Anticommutation bounds for Ising bonds with mixed axes on a 9-site fragment of the body-centred cubic lattice

With Pauli matrices X, Y, Z on 9 sites, H is the sum of
−XᵢXⱼ on i–j = 1–3, 1–4, 3–7, 3–9, 4–8, 4–9
−ZᵢZⱼ on i–j = 1–5, 1–6, 5–9, 6–9
−YᵢYⱼ on i–j = 2–5, 2–6
Bound its lowest eigenvalue E₀.

Bounds, including those on the stars' eigenvalues, are rounded outwards (lower ones down, upper ones up). Percentages come from the printed bounds.

The 12 terms alone give E₀ ≥ −12×1 = −12. If strings P anticommute in pairs, (Σ cP)² = Σ c². Split H into such groups, and add up their minima:
  −X₁X₃ − Z₁Z₅ ≥ −√2
  −X₄X₉ − Z₆Z₉ ≥ −√2
  −Z₁Z₆ − Y₂Y₆ ≥ −√2
  −Z₅Z₉ − Y₂Y₅ ≥ −√2
  the 4 terms left, one by one, ≥ −4
So E₀ ≥ −4×√2 − 4×1 ≥ −9.657.

Halving some terms between two groups does better:
  −X₁X₃ − Z₁Z₆ ≥ −√2
  −X₁X₄ − Z₁Z₅ ≥ −√2
  −X₃X₇ ≥ −1
  −X₃X₉ − 0.5Z₆Z₉ ≥ −√1.25
  −X₄X₈ ≥ −1
  −X₄X₉ − 0.5Z₅Z₉ ≥ −√1.25
  −0.5Z₅Z₉ − Y₂Y₅ ≥ −√1.25
  −0.5Z₆Z₉ − Y₂Y₆ ≥ −√1.25
So E₀ ≥ −2×√2 − 2×1 − 4×√1.25 ≥ −9.301.

Or split H into stars, each with half of each of one site's bonds. Their lowest eigenvalues are at least −1.415 for {1,9}, −1 for {2}, −1.5 for {3,4}, −1.119 for {5,6} and −0.5 for {7,8}, so E₀ ≥ −10.068.

From above, take a stabilizer state with X₁X₃ = X₁X₄ = X₃X₇ = X₃X₉ = X₄X₈ = Y₂Y₅ = Y₂Y₆ = +1. Then X₄X₉ = X₁X₃·X₁X₄·X₃X₉ = +1. The other 4 terms average 0, as each anticommutes with one of these (Z₁Z₅ with X₁X₃, Z₁Z₆ with X₁X₃, Z₅Z₉ with X₃X₉, Z₆Z₉ with X₃X₉). So E₀ ≤ −8×1 = −8.

Diagonalization certifies −8.77411 ≤ E₀ ≤ −8.77410. Relative to that upper bound, the groups are 6.0% off, the stars 15% and the stabilizer state 8.8%. A moment bound minimizes ⟨H⟩ requiring only ⟨O†O⟩ ≥ 0, for O in the span of 1 and:
  the 27 single Paulis (14 moments after symmetry): no gain over −12
  the 12 terms, knowing only which anticommute (Lovász): E₀ ≥ −9.212, 5.0% off
  the terms, with their true products (19 moments): E₀ ≥ −9.212, 5.0% off
  + all strings on a site or bond (35 moments): E₀ ≥ −8.815, 0.47% off
  + products of touching terms (60 moments): E₀ ≥ −8.77411, <0.001% off
  + products of any two terms (90 moments, 0.1 s): E₀ ≥ −8.77411, <0.001% off

Uncertified means of each type of term:
term | Lovász | last relaxation | a ground state
XX | 0.888 | 0.903 | 0.903
ZZ | 0.555 | 0.427 | 0.427
YY | 0.832 | 0.823 | 0.823